Lowest energy at 6 flux quanta per cell in a hexagonal lattice with plane group p6

A spinless charge in the infinite plane has H = (−i∇ − A)² + V, with

V = −0.2 C₁ − 0.2 C₂ − 0.1 C₃
C₁ = cos(2x − y) + cos(x − 2y) + cos(x + y)
C₂ = cos 2x + cos 2y + cos(2x − 2y)
C₃ = cos(3x − 2y) + cos(2x + y) + cos(x − 3y)

The coordinates are the phases bᵢ·r of the cell's reciprocal basis, so ∇² = ∂x² + ∂x∂y + ∂y², with energies in units of ħ²b₁²/2m. Reciprocal vectors G = (h, j) have integer entries, and |G|² = h² + hj + j². Lengths are in units of 1/b₁. The field B = curl A is uniform, and B times the cell's area is 2π × 6. Bound the bottom E₀ of the spectrum.

Bounds are rounded outwards (lower ones down, upper ones up) unless marked ≈, and the factors exp(−X/2) and √(1 − exp(−X)) below are rounded up. Percentages come from the printed numbers.

The cell's area is 4π²/√0.75, so B ≈ 0.826993, and without V the Landau levels are (2n + 1)B. Term by term, V ≥ v = −(0.2×3 + 0.2×3 + 0.1×3) = −1.5. Hence E₀ ≥ B + v ≥ −0.674. By the diamagnetic inequality, E₀ is also at least its value with no field, which plane waves put above −0.044. To mix the two, let K = (−i∇ − A)² ≥ B and write H = 0.6K + (0.4K + V). The bracket is at least the bottom of −0.4∇² + V, which plane waves put above −0.206. So E₀ ≥ 0.6B − 0.206 ≥ 0.290, better than either.

Let P project on the lowest Landau level. It turns a wave exp(iG·r) into exp(−X/2) times a unitary, with X = |G|²/2B. These are the waves of V and V²:

wave | G² | sum of coefficients' sizes ≤ | X | exp(−X/2) ≤
C₁ | 3 | 3 | 1.814 | 0.404
C₂ | 4 | 3 | 2.42 | 0.299
C₃ | 7 | 3 | 4.23 | 0.121
C₄ = cos x + cos y + cos(x − y) | 1 | 3 | 0.6046 | 0.740
C₅ = cos(3x − y) + cos(2x − 3y) + cos(x + 2y) | 7 | 3 | 4.23 | 0.121
C₆ = cos 3x + cos 3y + cos(3x − 3y) | 9 | 3 | 5.44 | 0.066
C₇ = cos(4x − 2y) + cos(2x − 4y) + cos(2x + 2y) | 12 | 3 | 7.26 | 0.027
C₈ = cos(4x − y) + cos(3x − 4y) + cos(x + 3y) | 13 | 3 | 7.86 | 0.020
C₉ = cos(4x − 3y) + cos(3x + y) + cos(x − 4y) | 13 | 3 | 7.86 | 0.020
C₁₀ = cos 4x + cos 4y + cos(4x − 4y) | 16 | 3 | 9.67 | 0.008
C₁₁ = cos(5x − 2y) + cos(3x − 5y) + cos(2x + 3y) | 19 | 3 | 11.5 | 0.004
C₁₂ = cos(5x − 3y) + cos(3x + 2y) + cos(2x − 5y) | 19 | 3 | 11.5 | 0.004
C₁₃ = cos(5x − y) + cos(4x − 5y) + cos(x + 4y) | 21 | 3 | 12.7 | 0.002
C₁₄ = cos(5x − 4y) + cos(4x + y) + cos(x − 5y) | 21 | 3 | 12.7 | 0.002
C₁₅ = cos(6x − 4y) + cos(4x + 2y) + cos(2x − 6y) | 28 | 3 | 16.9 | 0.001

So ‖PVP‖ ≤ 0.6×0.404 + 0.6×0.299 + 0.3×0.121 = 0.4581. Each wave leaks out of the level with amplitude √(1 − exp(−X)), so the squared coupling to higher levels is at most (0.6×0.915 + 0.6×0.955 + 0.3×0.993)² ≤ 2.017. It's also at most ‖PV²P‖, and
V² = 0.135 + 0.06 C₁ + 0.06 C₂ + 0.05 C₃ + 0.12 C₄ + 0.06 C₅ + 0.06 C₆ + 0.06 C₇ + 0.08 C₈ + 0.04 C₉ + 0.04 C₁₀ + 0.02 C₁₁ + 0.02 C₁₂ + 0.01 C₁₃ + 0.02 C₁₄ + 0.005 C₁₅
makes that at most 0.135 + 0.18×0.404 + 0.18×0.299 + 0.15×0.121 + 0.36×0.74 + 0.18×0.121 + 0.18×0.066 + 0.18×0.027 + 0.24×0.02 + 0.12×0.02 + 0.12×0.008 + 0.06×0.004 + 0.06×0.004 + 0.03×0.002 + 0.06×0.002 + 0.015×0.001 ≤ 0.594. The two blocks of H are at least B − 0.4581 ≥ 0.3688 and 3B + v ≥ 0.9809. The 2×2 matrix with that diagonal and squared coupling 0.594 gives E₀ ≥ −0.155, which is no improvement. From above, the level's Gaussian state damps each wave by exp(−X). Centred at (0, 0)π, where C₁ ≈ 3.00, C₂ ≈ 3.00 and C₃ ≈ 3.00, it gives E₀ ≤ 0.672.

The unitaries for (1, 0) and (0, 1) commute up to exp(±2πi × 1/6), so they reduce to 6×6 clock and shift matrices, times phases exp(iθ₁) and exp(iθ₂). Now let P keep N levels. At each θ, Ritz's method gives an upper bound. Any E < (2N + 1)B + v is a lower one if no eigenvalue falls below it on subtracting [PV²P − (PVP)²]/[(2N + 1)B + v − E] (Schur). The best state's energy is stationary in θ, so a grid of half-spacing δ misses it by at most ½Σ|V(G)|(|h| + |j|)²δ² ≈ 7.10δ², an allowance that the lower bounds include.

N | (2N + 1)B + v | E₀ ≥ | E₀ ≤ | width/(B − E₀) | allowance for θ | time
1 | 0.98 | 0.201 | 0.662 | 160% | 0.0060 | 0.3 s
2 | 2.63 | 0.470 | 0.607 | 47% | 0.00067 | 3.8 s
4 | 5.94 | 0.532 | 0.551 | 6.6% | 0.00067 | 6.5 s
8 | 12.56 | 0.5374 | 0.5387 | 0.45% | 0.00067 | 13 s
14 | 22.48 | 0.53756 | 0.53824 | 0.24% | 0.00067 | 25 s

So 0.53756 ≤ E₀ ≤ 0.53824, and the lattice lowers the energy by between 0.28875 and 0.28944. The table's percentages take B − E₀ as 0.28875. The lowest level's upper bound alone finds 57% of the proved 0.28875. At other fields:

flux quanta | B | E₀ | B − E₀
0 | 0 | [−0.044, −0.043] | [0.043, 0.044]
3 | 0.4135 | [0.281, 0.285] | [0.128, 0.133]
6 | 0.826993 | [0.53756, 0.53824] | [0.28875, 0.28944]
12 | 1.65399 | [1.106, 1.107] | [0.546, 0.548]